Local energies for the three-state quantum Potts model on a star with three arms

The bonds ⟨ij⟩ are 1–2, 1–3, 1–4. Each site has one of three colours. A bond with equal colours has energy J, and each change of one site's colour has amplitude −h. Enclose the lowest eigenvalue E₀ for
  (a) J = 6; h = 2 on site 1 and 1 elsewhere
  (b) J = 3; h = 2
  (c) J = 3; h = 1

Bounds are rounded outwards (lower ones down, upper ones up). Percentages come from the rounded numbers as printed.

(a) No off-diagonal element is positive, so by Perron–Frobenius some ground state is nonnegative and has every symmetry. Up to the site permutations (2 3 4) and (2 3), and renaming the colours, the amplitudes (with their weights) are ψ₁ on AAAA (3), ψ₂ on AAAB (18), ψ₃ on AABB (18), ψ₄ on AABC (18), ψ₅ on ABBB (6), ψ₆ on ABBC (18). The weight w counts the configurations that share an amplitude. H is symmetric for the squared norm Σ wψ², and ⟨H⟩ = Σ wψ(Hψ)/Σ wψ². On the amplitudes, H acts as
  (Hψ)₁ = 18ψ₁ − 6ψ₂ − 4ψ₅
  (Hψ)₂ = −ψ₁ + 11ψ₂ − 4ψ₃ − 2ψ₄ − 2ψ₆
  (Hψ)₃ = −4ψ₂ + 6ψ₃ − 2ψ₄ − ψ₅ − 3ψ₆
  (Hψ)₄ = −2ψ₂ − 2ψ₃ + 2ψ₄ − 2ψ₆
  (Hψ)₅ = −2ψ₁ − 3ψ₃ − 2ψ₅ − 3ψ₆
  (Hψ)₆ = −2ψ₂ − 3ψ₃ − 2ψ₄ − ψ₅ − 2ψ₆
The row sums are 8, 2, −4, −4, −10, −10, so E₀ ≥ −10 (Gershgorin).

For any positive ψ, the lowest level is a weighted average of the entry-by-entry ratios Hψ/ψ, as the overlap of ψ with that nonnegative ground state shows. So the least ratio is a lower bound (Barta), while ⟨H⟩ is an upper bound. ψ = (2, 2, 3, 3, 6, 5) gives Hψ = (0, −8, −17, −14, −40, −35), with ratios of about 0, −4, −5.67, −4.67, −6.67, −7. The least gives E₀ ≥ −7, and ⟨H⟩ = (−288 − 918 − 756 − 1440 − 3150)/(12 + 72 + 162 + 162 + 216 + 450) = −1092/179 ≤ −6.1005.

ψ = (5, 5, 8, 7, 18, 15) gives Hψ = (−12, −26, −49, −42, −115, −96), with ratios of about −2.4, −5.2, −6.125, −6, −6.39, −6.4. The least gives E₀ ≥ −32/5 = −6.4, and ⟨H⟩ = (−180 − 2340 − 7056 − 5292 − 12420 − 25920)/(75 + 450 + 1152 + 882 + 1944 + 4050) ≤ −6.2209.

ψ = (15, 16, 27, 23, 63, 52) gives Hψ = (−78, −97, −167, −144, −393, −326), with ratios of about −5.2, −6.06, −6.19, −6.26, −6.24, −6.27. The least gives E₀ ≥ −163/26 ≥ −6.2693, and ⟨H⟩ = (−3510 − 27936 − 81162 − 59616 − 148554 − 305136)/(675 + 4608 + 13122 + 9522 + 23814 + 48672) ≤ −6.2333.

Hence −6.2693 ≤ E₀ ≤ −6.2333, a gap of 0.58% of the trial energy's depth below the best unsymmetrized configuration (at 0). Numerically (uncertified) E₀ ≈ −6.2339, so the lower bound has 98% of the slack.

(b) Now
  (Hψ)₁ = 9ψ₁ − 12ψ₂ − 4ψ₅
  (Hψ)₂ = −2ψ₁ + 4ψ₂ − 6ψ₃ − 4ψ₄ − 2ψ₆
  (Hψ)₃ = −6ψ₂ + 3ψ₃ − 4ψ₄ − 2ψ₅ − 4ψ₆
  (Hψ)₄ = −4ψ₂ − 4ψ₃ − ψ₄ − 4ψ₆
  (Hψ)₅ = −2ψ₁ − 6ψ₃ − 2ψ₅ − 6ψ₆
  (Hψ)₆ = −2ψ₂ − 4ψ₃ − 4ψ₄ − 2ψ₅ − 4ψ₆
The row sums are −7, −10, −13, −13, −16, −16, so E₀ ≥ −16.

ψ = (4, 4, 5, 5, 6, 6) gives Hψ = (−36, −54, −65, −65, −86, −84), with ratios of about −9, −13.5, −13, −13, −14.33, −14. The least gives E₀ ≥ −43/3 ≥ −14.3334, and ⟨H⟩ = (−432 − 3888 − 5850 − 5850 − 3096 − 9072)/(48 + 288 + 450 + 450 + 216 + 648) = −2349/175 ≤ −13.4228.

ψ = (9, 11, 14, 14, 18, 18) gives Hψ = (−123, −150, −188, −186, −246, −242), with ratios of about −13.67, −13.64, −13.43, −13.29, −13.67, −13.44. The least gives E₀ ≥ −41/3 ≥ −13.6667, and ⟨H⟩ = (−3321 − 29700 − 47376 − 46872 − 26568 − 78408)/(243 + 2178 + 3528 + 3528 + 1944 + 5832) ≤ −13.4611.

ψ = (44, 53, 67, 66, 88, 86) gives Hψ = (−592, −714, −901, −890, −1182, −1158), with ratios of about −13.45, −13.47, −13.45, −13.48, −13.43, −13.47. The least gives E₀ ≥ −445/33 ≥ −13.4849, and ⟨H⟩ = (−78144 − 681156 − 1086606 − 1057320 − 624096 − 1792584)/(5808 + 50562 + 80802 + 78408 + 46464 + 133128) ≤ −13.4622.

Hence −13.4849 ≤ E₀ ≤ −13.4622, a gap of 0.17% of the trial energy's depth below the best unsymmetrized configuration (at 0). Numerically E₀ ≈ −13.4623, so the lower bound has over 99% of the slack.

(c) Now
  (Hψ)₁ = 9ψ₁ − 6ψ₂ − 2ψ₅
  (Hψ)₂ = −ψ₁ + 5ψ₂ − 3ψ₃ − 2ψ₄ − ψ₆
  (Hψ)₃ = −3ψ₂ + 3ψ₃ − 2ψ₄ − ψ₅ − 2ψ₆
  (Hψ)₄ = −2ψ₂ − 2ψ₃ + ψ₄ − 2ψ₆
  (Hψ)₅ = −ψ₁ − 3ψ₃ − ψ₅ − 3ψ₆
  (Hψ)₆ = −ψ₂ − 2ψ₃ − 2ψ₄ − ψ₅ − 2ψ₆
The row sums are 1, −2, −5, −5, −8, −8, so E₀ ≥ −8.

ψ = (2, 2, 3, 3, 5, 5) gives Hψ = (−4, −12, −18, −17, −31, −29), with ratios of about −2, −6, −6, −5.67, −6.2, −5.8. The least gives E₀ ≥ −31/5 = −6.2, and ⟨H⟩ = (−24 − 432 − 972 − 918 − 930 − 2610)/(12 + 72 + 162 + 162 + 150 + 450) = −327/56 ≤ −5.8392.

ψ = (6, 7, 10, 10, 17, 16) gives Hψ = (−22, −37, −60, −56, −101, −96), with ratios of about −3.67, −5.29, −6, −5.6, −5.94, −6. The least gives E₀ ≥ −6, and ⟨H⟩ = (−396 − 4662 − 10800 − 10080 − 10302 − 27648)/(108 + 882 + 1800 + 1800 + 1734 + 4608) = −5324/911 ≤ −5.8441.

ψ = (23, 30, 46, 44, 80, 75) gives Hψ = (−133, −174, −270, −258, −466, −440), with ratios of about −5.78, −5.8, −5.87, −5.86, −5.825, −5.87. The least gives E₀ ≥ −135/23 ≥ −5.8696, and ⟨H⟩ = (−9177 − 93960 − 223560 − 204336 − 223680 − 594000)/(1587 + 16200 + 38088 + 34848 + 38400 + 101250) ≤ −5.8544.

Hence −5.8696 ≤ E₀ ≤ −5.8544, a gap of 0.26% of the trial energy's depth below the best unsymmetrized configuration (at 0). Numerically E₀ ≈ −5.8545, so the lower bound has over 99% of the slack.